Choosing moments to bound the energy of an 11-dot piece of the triangular lattice in the extended Hubbard model

The dots, with one orbital each, lie on a triangular grid:

 1   2   3   4
   5   6       7
 8   9  10  11

The 17 nearest-neighbour bonds are 1–2–3–4, 5–6, 8–9–10–11, 1–5, 2–5, 2–6, 3–6, 4–7, 5–8, 5–9, 6–9, 6–10 and 7–11. The Hamiltonian is H = −t Σ hᵢⱼ + U Σ nᵢ↑nᵢ↓ + Σ Vᵢⱼnᵢnⱼ, where hᵢⱼ = Σσ (c†ᵢσ cⱼσ + h.c.) hops along a bond. Here t = 1 and U = 12, so energies are in units of t. The last sum has each pair of dots once. At r spacings apart, Vᵢⱼ is 2/r rounded to 0.01.

E₀ is the lowest energy of this finite lattice model with six electrons. Which of 10 families of constraints raise a lower bound on it most cheaply?

Bounds are rounded outwards (lower ones down, upper ones up). Unless stated otherwise, gaps and percentages come from the printed numbers.

The one-electron levels are −3.685, −1.732, −1.618, −0.819, −0.618, 0.618, 0.803, 1.495, 1.618, 1.732 and 2.206, so six free electrons close a shell below a gap of 0.799, at a total of −14.07. With the interaction, the best determinant found, with Sᶻ = 1, gives E₀ ≤ 8.2725, and a Lanczos vector of spin 0 over 27,225 determinants gives E₀ ≤ 6.9126. Their difference, 1.3599, serves as the correlation energy.

A ground state makes the matrix ⟨A†B⟩ positive semidefinite for A, B in any list of operators, and has ⟨A†(Σnᵢ − 6)⟩ = 0, so the least ⟨H⟩ under these conditions is a lower bound. The first list has 1, cᵢσ, nᵢ, nᵢ↑nᵢ↓, cᵢ↑cᵢ↓, the spins Sᵢ and their adjoints. Averaging over spin rotations and the symmetry (1↔8, 2↔9, 3↔10, 4↔11) leaves 227 unknown moments, and the bound is 2.5687. No state has the optimal moments found. They make dot 7 empty, single and double with probabilities p₀ = 0.310, p₁ = 0.690 and p₂ = 0.000, for which Cauchy–Schwarz limits √(⟨h₄₇⟩² + ⟨h₇,₁₁⟩²) to √(8p₁)(√p₀ + √p₂) = 1.31, yet they have √(1.164² + 1.164²) = 1.65.

At dot 3 the equations of motion are
  [c₃↑, H] = −c₂↑ − c₄↑ − c₆↑ + 12n₃↓c₃↑ + φc₃↑,
  [n₃↓c₃↑, H] = 12n₃↓c₃↑ + φn₃↓c₃↑ − (n₃↓c₂↑ − S⁻₃c₂↓ + c†₂↓c₃↑c₃↓) − (n₃↓c₄↑ − S⁻₃c₄↓ + c†₄↓c₃↑c₃↓) − (n₃↓c₆↑ − S⁻₃c₆↓ + c†₆↓c₃↑c₃↓),
where φ = 2n₂ + 2n₄ + 2n₆ + 1.15n₅ + … is the potential of the other dots.
They suggest some of these 10 candidates, each taken together with adjoints, spin-rotated images and i ↔ j:
- Hubbard operators: nᵢ↓cᵢ↑ on the 11 dots
- bond hops: c†ᵢσ cⱼσ′ on the 17 bonds
- bond pairs: cᵢσ cⱼσ′ on the 17 bonds
- spin-dressed electrons: Sᶻᵢcⱼ↑ + S⁻ᵢcⱼ↓ on the 17 bonds
- pair-dressed holes: c†ⱼ↓cᵢ↑cᵢ↓ on the 17 bonds
- exchange operators: Sᵢ·Sⱼ on the 17 bonds
- spin twists: Sᵢ×Sⱼ on the 17 bonds
- distant spin dressings: Sᶻᵢcₖ↑ + S⁻ᵢcₖ↓ on the 20 pairs i, k two bonds apart
- two-site density matrices: ρ ⪰ 0 on the 17 bonds
- three-site density matrices: ρ ⪰ 0 on the 31 connected triples

Each round tries every candidate left. The table gives the share of the remaining gap that it closes, and in brackets the moments that it adds. Of those that close at least 2% and a third of the round's largest share, the best per added moment is kept. A row ends when its family is kept. We stop after six rounds. Figures for sets whose bounds aren't printed use unrounded values.

candidate | round 1 | round 2 | round 3 | round 4 | round 5 | round 6
Hubbard operators | 38% (89)
bond hops | 60% (490) | 46% (472)
bond pairs | 27% (239) | 12% (221) | 9% (154) | 6% (154) | 1% (129) | 1% (129)
spin-dressed electrons | 0.1% (442) | 37% (551) | 30% (493)
pair-dressed holes | 31% (414) | 6% (550) | 6% (493) | 16% (864) | 6% (722) | 6% (722)
exchange operators | 0.5% (217) | 0.2% (217) | 1% (353) | 6% (301) | 4% (227)
spin twists | 0.4% (72) | <0.1% (72) | 5% (208) | 1% (165) | 0.2% (141) | 1% (129)
distant spin dressings | 0% (573) | 11% (703) | 11% (641) | 15% (1130) | 12% (1105) | 14% (1060)
two-site density matrices | 13% (27) | 12% (0) | 7% (0) | 4% (0) | 0% (0) | 0% (0)
three-site density matrices | 53% (1153) | 45% (1094) | 37% (938) | 29% (806)

round | added | moments | largest block | seconds for the kept set | E₀ ≥ | gap/correlation energy
1 | Hubbard operators | 316 | 14 | 0.1 | 4.2392 | 197%
2 | bond hops | 788 | 32 | 0.7 | 5.4756 | 106%
3 | spin-dressed electrons | 1281 | 32 | 1.8 | 5.9032 | 74%
4 | three-site density matrices | 2087 | 32 | 6.5 | 6.1960 | 53%
5 | exchange operators | 2314 | 41 | 7.0 | 6.2211 | 51%
6 | distant spin dressings | 3374 | 52 | 22 | 6.3185 | 44%

The spin-dressed electrons work together with the Hubbard operators: they raise the bound by 0.005 in round 1, but by 1.002 in round 2. Once the Hubbard operators are in, the gain from pair-dressed holes falls from 1.347 to 0.162. Leaving one family out of the final set multiplies its gap by 1.39 (Hubbard operators), 1.52 (bond hops), 1.32 (spin-dressed electrons), 1.34 (three-site density matrices), 1.06 (exchange operators) and 1.16 (distant spin dressings).

Here are some uncertified moments of the optima found, beside the symmetry-averaged trial state's. Some spin correlations are left out.

moment | round 1 | round 2 | round 6 | trial state
⟨n₁⟩ | 0.696 | 0.719 | 0.728 | 0.735
⟨n₂⟩ | 0.471 | 0.455 | 0.454 | 0.463
⟨n₃⟩ | 0.481 | 0.474 | 0.487 | 0.469
⟨n₄⟩ | 0.693 | 0.630 | 0.632 | 0.655
⟨n₅⟩ | 0.393 | 0.407 | 0.401 | 0.390
⟨n₆⟩ | 0.337 | 0.382 | 0.369 | 0.336
⟨n₇⟩ | 0.588 | 0.654 | 0.629 | 0.629
⟨n₁↑n₁↓⟩ | 0.005 | 0.006 | 0.006 | 0.007
⟨n₂↑n₂↓⟩ | 0.003 | 0.007 | 0.010 | 0.013
⟨n₃↑n₃↓⟩ | 0.003 | 0.003 | 0.005 | 0.005
⟨n₄↑n₄↓⟩ | 0.003 | 0.004 | 0.007 | 0.008
⟨n₅↑n₅↓⟩ | 0.004 | 0.006 | 0.009 | 0.011
⟨n₆↑n₆↓⟩ | 0.004 | 0.004 | 0.007 | 0.007
⟨n₇↑n₇↓⟩ | 0.002 | 0.006 | 0.008 | 0.012
⟨h₁₂⟩ | 0.948 | 0.848 | 0.793 | 0.812
⟨h₁₅⟩ | 0.643 | 0.688 | 0.627 | 0.589
⟨h₂₃⟩ | 0.646 | 0.675 | 0.678 | 0.683
⟨h₂₅⟩ | 0.616 | 0.585 | 0.573 | 0.580
⟨h₂₆⟩ | 0.577 | 0.585 | 0.568 | 0.561
⟨h₃₄⟩ | 0.923 | 0.785 | 0.749 | 0.695
⟨h₃₆⟩ | 0.480 | 0.585 | 0.535 | 0.440
⟨S₁·S₂⟩ | – | – | −0.124 | −0.159
⟨S₁·S₅⟩ | – | – | −0.059 | −0.048
⟨S₂·S₃⟩ | – | – | −0.056 | −0.053
⟨S₂·S₅⟩ | – | – | −0.057 | −0.054
⟨S₂·S₆⟩ | – | – | −0.044 | −0.036
⟨S₃·S₄⟩ | – | – | −0.082 | −0.076

With the multipliers checked in interval arithmetic, the families kept give 6.3185 ≤ E₀ ≤ 6.9126. For other values of U, here is the bracket with the first list and Hubbard operators, and the share of it that one more family closes.

U | 1 | 2 | 4 | 8 | 16
E₀ ≤ | 2.896 | 3.853 | 5.128 | 6.363 | 7.214
E₀ ≥ | 0.636 | 1.994 | 3.347 | 4.016 | 4.354
bond hops | 64% | 72% | 59% | 49% | 45%
bond pairs | 47% | 34% | 16% | 14% | 10%
spin-dressed electrons | 10% | 5% | 11% | 31% | 40%
pair-dressed holes | 2% | 1% | 3% | 7% | 5%
exchange operators | 0% | 0% | 0% | 0% | 0.3%
spin twists | 0% | 0% | 0% | 0% | 0.1%
distant spin dressings | 3% | 1% | 6% | 13% | 9%
two-site density matrices | 47% | 33% | 16% | 14% | 11%
three-site density matrices | 62% | 55% | 43% | 44% | 46%